Is there a gap in a qubit chain with the moves 010 ↔ 100 and 011 ↔ 110?

Each site of an infinite chain has the states |0⟩, |1⟩, and H = Σhᵢ, where hᵢ acts on 3 consecutive sites as P₁ + P₂ + P₃, with orthogonal projectors on
P₁: 2|010⟩ − 3|100⟩
P₂: |011⟩ − 3|110⟩
P₃: |001⟩
Bound Δ, the infimum of the positive spectrum over all finite defects and domain walls between zero-energy states.

All bounds are rounded outwards (lower ones down, upper ones up). The percentage width comes from the printed bounds, as does the percentage after “at least”, which is rounded down.

The moves conserve the count N(1). Up to period 3, the repeating patterns on which no term acts are 0 and 1.

Upper bounds. H maps a finite defect in such patterns only to other shapes and positions of it, and any positive level among these is at least Δ (z is the Bloch phase per step, tried at ±1). A search of hundreds of defects for low levels gave these examples:
- …000 1 000… only hops, in steps of 1. On it 13H = 26 − 6z − 6z⁻¹. At z = 1 this is 14/13.
- …111 0 111… only hops, in steps of 2. On it 10H = 10 − 3z − 3z⁻¹. At z = 1 this is 2/5.

On 4 sites, h₁+h₂ splits the strings on which it acts into connected classes:
0001: 1
0010 0100 1000: [[17,−6,0], [−6,13,−6], [0,−6,9]]/13, characteristic polynomial (x − 1)(169x² − 338x + 81), eigenvalues (13 − 2√22)/13, 1, (13 + 2√22)/13
0011 0110 1010 1100: [[143,−39,0,0], [−39,130,0,−39], [0,0,40,−60], [0,−39,−60,207]]/130, characteristic polynomial 1300x⁴ − 5200x³ + 6743x² − 3086x + 324, eigenvalues 0.147, 0.707, 1.29, 1.85
0101 1001: [[4,−6], [−6,22]]/13, characteristic polynomial 13x² − 26x + 4, eigenvalues (13 − 3√13)/13, (13 + 3√13)/13
0111 1101 (and 1 more with this spectrum): [[1,−3], [−3,9]]/10, eigenvalues 0, 1

On 5 sites, h₁+h₂+h₃ has these lowest classes:
00001: 1
00010 00100 01000 10000: [[17,−6,0,0], [−6,26,−6,0], [0,−6,13,−6], [0,0,−6,9]]/13, characteristic polynomial (x − 1)(169x³ − 676x² + 721x − 162), eigenvalues 0.306, 1, 1.32, 2.37
00011 00110 01010 01100 10010 10100 11000: [[143,−39,0,0,0,0,0], [−39,260,0,−39,0,0,0], [0,0,80,−60,−60,0,0], [0,−39,−60,220,0,0,−39], [0,0,−60,0,260,−60,0], [0,0,0,0,−60,130,−60], [0,0,0,−39,0,−60,207]]/130, eigenvalues 0.270, 0.695, 1.00, 1.44, …
00101 01001 10001: [[17,−6,0], [−6,26,−6], [0,−6,22]]/13, eigenvalues 1, 20/13, 32/13
00111 01101 10101 11001: [[143,−39,0,0], [−39,130,0,−39], [0,0,40,−60], [0,−39,−60,337]]/130, characteristic polynomial 1300x⁴ − 6500x³ + 9873x² − 5239x + 728, eigenvalues 0.213, 0.723, 1.33, 2.73
01011 01110 10011 10110 11010 11100: [[53,−39,−60,0,0,0], [−39,130,0,0,−39,0], [−60,0,233,−39,0,0], [0,0,−39,130,0,−39], [0,−39,0,0,157,−60], [0,0,0,−39,−60,207]]/130, characteristic polynomial (10x − 7)(10x − 13)(1300x⁴ − 6500x³ + 10553x² − 5839x + 648), eigenvalues 0.146, 7/10, 0.853, 13/10, …
01111 11011 11110: [[1,−3,0], [−3,10,−3], [0,−3,9]]/10, eigenvalues 0, 7/10, 13/10

A short certificate, checked exactly, is M = 0.1{h₁,h₂} + 0.4{h₂,h₃} + 0.5{h₃,h₄} + 0.4{h₁,h₃} + 0.6{h₂,h₄} + {h₁,h₄} + ΣᵢΣ_P aᵢ(P) Pᵢ ≥ 0, where h = ΣP:
projector | a₁, a₂, a₃, a₄ | 1 − Σa
P₁ | 0.1, 0.4, 0.2, −0.04 | 0.34
P₂ | 0.1, 0.2, 0.15, 0.21 | 0.34
P₃ | 0.1, 0.15, 0.4, 0.01 | 0.34
The anticommutators have total weight 1 at each distance up to 3, as in H², and farther terms commute and have products ≥ 0. So the translates of M add up to at most H² − 0.34H, and Δ ≥ 0.34.

Lower bounds. Let εₘ be the least nonzero level of m consecutive terms with open ends. Terms more than 2 apart commute, so their products are ≥ 0, and ‖h‖ ≤ 1. Squaring the block and adding its translates, as Knabe did, then gives Δ ≥ (mεₘ − 2²)/(m − 2), which no length below makes positive. More flexibly, a semidefinite program makes Σᵢⱼhᵢhⱼ/(m − |i − j|) − γΣhᵢ/m + Y⊗1 − 1⊗Y ≥ 0 on the block, where Y acts on the excited states of m − 1 terms, within each class of strings that they connect. Over all translates Y cancels and only distant products are missing, so H² ≥ γH and Δ ≥ γ.
m | largest matrix | εₘ ≥ | in the class of | unknowns in Y | γ | seconds
3 | 7 | 0.1462 | 01011 | 22 | 0.399999 | 0.03
4 | 13 | 0.1485 | 010111 | – | not run | <0.01
5 | 24 | 0.1455 | 0101111 | – | not run | 0.01
6 | 46 | 0.1455 | 01011111 | – | not run | 0.02
7 | 86 | 0.1451 | 010111111 | – | not run | 0.03
8 | 166 | 0.1451 | 0101111111 | – | not run | 0.06
9 | 314 | 0.1450 | 01011111111 | – | not run | 0.2

What mattered at m = 3. Each version of that inequality is limited by a worst block state (uncertified), whose products at distance 0, 1, … add up to about the best γ, in units of its energy. With Y = 0 it has 52, 36, 12% of its energy on successive terms, whereas Y forces equal shares.
version | % of its energy in the leading parts of h | products by distance | γ
Y = 0 | P₁: 54, P₃: 35, P₂: 11 | 1.000, −0.993, −0.398 | none
full | P₂: 100 | 1.000, ≈0, −0.600 | 0.399999

So 0.399999 ≤ Δ ≤ 2/5, a width of under 0.001% of the upper bound. The level ε₉ ≤ 0.1451, with 47, 47, 4, 1, 1, ≈0, <1, ≈0, ≈0% of its energy on successive terms, lies at least 63% below Δ: the ends put it inside the bulk gap.